CO₃²⁹⁺ as an irregular cluster: a lower bound from the local energy, built term by term

An electron moves around these fixed nuclei, with positions (x, y, z) in bohr:
  1: charge 6 at (−0.81, 0.09, −0.04)
  2: charge 8 at (−0.22, −0.17, 0.06)
  3: charge 8 at (0.28, −0.21, −0.06)
  4: charge 8 at (0.27, 0.33, 0)
E is the ground-state energy. In atomic units, without the constant repulsion between the nuclei, H = −∇²/2 + V, where V is the sum over the nuclei of −(charge)/(distance from the nucleus). Write Δ for ∇².
A variational calculation with many Gaussians gives E ≈ −71.40 (computed). The task is to prove a lower bound without a basis set.

Terms that are alike share a coefficient, and are written as sums:
  Σ is over all the nuclei
  Σ_A is over nucleus 1
  Σ_B is over nucleus 2
  Σ_C is over nucleus 3
  Σ_D is over nucleus 4
  Σ_K is over the pair (2, 3), 0.52 apart
  Σ_L is over the pair (3, 4), 0.54 apart
  Σ_N is over the pair (2, 4), 0.70 apart
  Σ_T is over the triple (2, 3, 4)
Inside a sum, a, b and d are the electron's distances from the first, second and third nucleus. So |∇a| = 1 and Δa = 2/a, and c = ∇a·∇b is the cosine of the angle between the directions to the two nuclei. Also r² = x² + y² + z².

The local energy of φ = exp(−S) is
  W = Hφ/φ = V + ΔS/2 − |∇S|²/2.
For any state ψ, integration by parts gives ⟨ψ|H − W|ψ⟩ = ∫|∇ψ − ψ∇φ/φ|²/2 ≥ 0, so E ≥ inf W (Barta's inequality). Here S must be finite inside the region. It may have cusps, but no kink across a surface, which would add a delta function to W. W is concave in the coefficients of S, so optimizing them is a convex problem with one constraint for each configuration, and only a few constraints are active. Adding a multiple of f to S changes W at the rate Δf/2 − ∇S·∇f. It can raise the best bound by at most its coefficient times the sum of these rates, weighted by the active constraints' Lagrange multipliers. Limits are for ε → 0⁺. Where W diverges, the constraint is that its leading coefficient is not negative, and the rates are those of that coefficient. The rates use the printed coefficients. Multipliers and optimized values are only computed. The multipliers add up to 1, apart from those where W diverges, and negligible ones are left out. “Proved” means that W ≥ the bound was verified for all configurations by interval arithmetic on boxes, with 1/r as a coordinate far away, and with each pole bounded through its coefficient. Proved bounds are rounded down, and the gaps and their percentages come from the bounds and E as printed.

Start with S = α Σ_A(a) + β Σ_B(a) + γ Σ_C(a) + δ Σ_D(a), a product of orbitals on all the nuclei. W's poles at the nuclei must not be negative, so α ≥ 6, β ≥ 8, γ ≥ 8 and δ ≥ 8. But far away all the ∇a are parallel, so |∇S|² tends to at least 900, and the best bound is only −450. S needs each cusp only near its own nucleus.

Each new term comes from a scan of simple ones, with additive constants sized from the variational calculation. Every candidate in turn is added, with all the coefficients roughly optimized, and one is picked by how close its bound comes to the computed E, with a penalty for a long formula. The other candidates shown are sampled afterwards, favouring those that gain, but leaving out any that beat it or nearly tie. Pairs of the candidates shown are tried too, though some may be skipped. A pair is kept only if it looks clearly better than those tried that include the term picked and have no tiny coefficient. The search also tries dropping a term that it added earlier. These tries are reported only when they are adopted.

Round 1. About 380 candidates are tried for a term ηf, including these:
  f = xy/(0.1 + r²)², Δf = 24r²xy/(0.1 + r²)⁴ − 28xy/(0.1 + r²)³.
  f = Σ_N((a − b)²/(a + b)²), Δf = Σ_N(4(a − b)/(a(a + b)²) − 4(a − b)/(b(a + b)²) + 4(1 − c)/(a + b)² − 4(a − b)²/(a(a + b)³) − 4(a − b)²/(b(a + b)³) + 12(1 + c)(a − b)²/(a + b)⁴).
  f = ln(Σ(exp(−6a))), for which, with m for the sum, ∇m = Σ((−6 exp(−6a))∇a), Δm = Σ((36 − 12/a) exp(−6a)) and Δf = Δm/m − |∇m|²/m².
  f = Σ_T(abd/(a + b + d)²).
With all the coefficients optimized again:
  f | best η | bound
  xy/(0.1 + r²)² | no gain (meaning under about 1% of what is left to gain)
  Σ_N((a − b)²/(a + b)²) | −3.7 | −127.9
  ln(Σ(exp(−6a))) | −1.4 | −74.5
  Σ_T(abd/(a + b + d)²) | 60 | −116.1
Keep ln(Σ(exp(−6a))), so that S = α Σ_A(a) + β Σ_B(a) + γ Σ_C(a) + δ Σ_D(a) + η ln(Σ(exp(−6a))).
With η = −1.38, δ = 0.35, γ = 0.6, β = 0.5 and α = 0.2, E ≥ −74.7 is proved, which leaves a gap of 3.3 to the computed E.
At the optimum, the active constraints are:
  (1) (0.07, −0.029, −0.096), 0.28 from nucleus 3: multiplier 0.62
  (2) (0.36, −0.24, −0.07), 0.086 from nucleus 3: multiplier 0.24
  (3) (−0.29, −0.22, 0.08), 0.088 from nucleus 2: multiplier 0.14

Round 2. About 380 candidates are tried for a term ζf, including these:
  f = ln(Σ_A(exp(−8a)) + Σ_B(exp(−8a)) + Σ_C(exp(−8a)) + 2 Σ_D(exp(−8a))).
  f = Σ_K(ln(0.03 + ab)), Δf = Σ_K(2a/(b(0.03 + ab)) + 2b/(a(0.03 + ab)) + 2c/(0.03 + ab) − a²/(0.03 + ab)² − b²/(0.03 + ab)² − 2abc/(0.03 + ab)²).
  f = Σ_L(ab/(a + b)), Δf = Σ_L(2a/(b(a + b)) + 2b/(a(a + b)) + 2c/(a + b) − 2a(2 + c)/(a + b)² − 2b(2 + c)/(a + b)² + 4ab(1 + c)/(a + b)³).
  f = ln(Σ_A(exp(−4a)) + Σ_B(exp(−4a)) + Σ_C(exp(−4a)) + 0.5 Σ_D(exp(−4a))).
  f = ln(0.1 + r²), Δf = 6/(0.1 + r²) − 4r²/(0.1 + r²)².
With all the coefficients optimized again:
  f | rates at (1), (2), (3) | weighted sum | best ζ | bound
  ln(Σ_A(exp(−8a)) + Σ_B(exp(−8a)) + Σ_C(exp(−8a)) + 2 Σ_D(exp(−8a))) | 14, −13, −15 | 3.5 | 0.36 | −73.7
  Σ_K(ln(0.03 + ab)) | −0.62, −16, −13 | −6.0 | −0.016 | −74.4
  Σ_L(ab/(a + b)) | −0.21, 0.54, −3.4 | −0.48 | −0.34 | −74.4
  ln(Σ_A(exp(−4a)) + Σ_B(exp(−4a)) + Σ_C(exp(−4a)) + 0.5 Σ_D(exp(−4a))) | 0.52, −2.2, −3.4 | −0.68 | −0.92 | −73.9
  ln(0.1 + r²) | 23, −22, −21 | 6.0 | 0.075 | −74.4
Keep ln(Σ_A(exp(−8a)) + Σ_B(exp(−8a)) + Σ_C(exp(−8a)) + 2 Σ_D(exp(−8a))), so that S = α Σ_A(a) + β Σ_B(a) + γ Σ_C(a) + δ Σ_D(a) + η ln(Σ(exp(−6a))) + ζ ln(Σ_A(exp(−8a)) + Σ_B(exp(−8a)) + Σ_C(exp(−8a)) + 2 Σ_D(exp(−8a))).
With ζ = 0.36, η = −1.92, δ = 0.25, γ = 0.4, β = 0.4 and α = 0.16, E ≥ −73.9 is proved, which leaves a gap of 2.5.
At the optimum, the active constraints are:
  (1) (0.1, 0.04, −0.06), 0.31 from nucleus 3: multiplier 0.52
  (2) (−0.256, −0.26, 0.079), 0.099 from nucleus 2: multiplier 0.25
  (3) (0.36, −0.23, −0.06), 0.082 from nucleus 3: multiplier 0.17
  (4) (−0.19, −0.11, −0.1), 0.17 from nucleus 2: multiplier 0.06

Round 3. About 370 candidates are tried for a term κf, including these:
  f = Σ_N((a − b)³), Δf = Σ_N(−6a²/b + 30a + 6b²/a − 30b − 12ac + 12bc).
  f = Σ_T(ln(a² + b² + d²)).
  f = Σ_L(ln(a + b)), Δf = Σ_L(2/(a(a + b)) + 2/(b(a + b)) − 2(1 + c)/(a + b)²).
  f = Σ_K(ln(a + b)), Δf = Σ_K(2/(a(a + b)) + 2/(b(a + b)) − 2(1 + c)/(a + b)²).
With all the coefficients optimized again:
  f | rates at (1), (2), (3), (4) | weighted sum | best κ | bound
  Σ_N((a − b)³) | 0.62, 12, 0.099, −5.3 | 3.0 | 0.050 | −73.67
  Σ_T(ln(a² + b² + d²)) | 20, −16, −16, 4.1 | 3.9 | 0.056 | −73.66
  Σ_L(ln(a + b)) | 5.6, −8.6, −2.8, 1.1 | 0.35 | no gain
  Σ_K(ln(a + b)) | 1.3, −6.2, −11, −2.7 | −2.9 | −0.25 | −73.08
Keep Σ_K(ln(a + b)), so that S = α Σ_A(a) + β Σ_B(a) + γ Σ_C(a) + δ Σ_D(a) + η ln(Σ(exp(−6a))) + ζ ln(Σ_A(exp(−8a)) + Σ_B(exp(−8a)) + Σ_C(exp(−8a)) + 2 Σ_D(exp(−8a))) + κ Σ_K(ln(a + b)).
With κ = −0.25, ζ = 0.36, η = −1.9, δ = 0.27, γ = 0.77, β = 0.8 and α = 0.14, E ≥ −73.12 is proved, which leaves a gap of 1.7.

So far, S = 0.14 Σ_A(a) + 0.8 Σ_B(a) + 0.77 Σ_C(a) + 0.27 Σ_D(a) − 1.9 ln(Σ(exp(−6a))) + 0.36 ln(Σ_A(exp(−8a)) + Σ_B(exp(−8a)) + Σ_C(exp(−8a)) + 2 Σ_D(exp(−8a))) − 0.25 Σ_K(ln(a + b))
gives E ≥ −73.12. The gap is 2.4% of the binding energy, −E.

The search went further. Those steps are left out, as each gained little or was not proved, but they did lead to a better bound. The best one proved is E ≥ −73, which leaves a gap of 1.6, and comes from
  S = 0.17 Σ_A(a) + 0.76 Σ_B(a) + 0.8 Σ_C(a) + 0.26 Σ_D(a) − 1.892 ln(Σ(exp(−6a))) + 0.34 ln(Σ_A(exp(−8a)) + Σ_B(exp(−8a)) + Σ_C(exp(−8a)) + 2 Σ_D(exp(−8a))) − 0.25 Σ_K(ln(a + b)) − 0.7 Σ_T(abd/(a + b + d)³).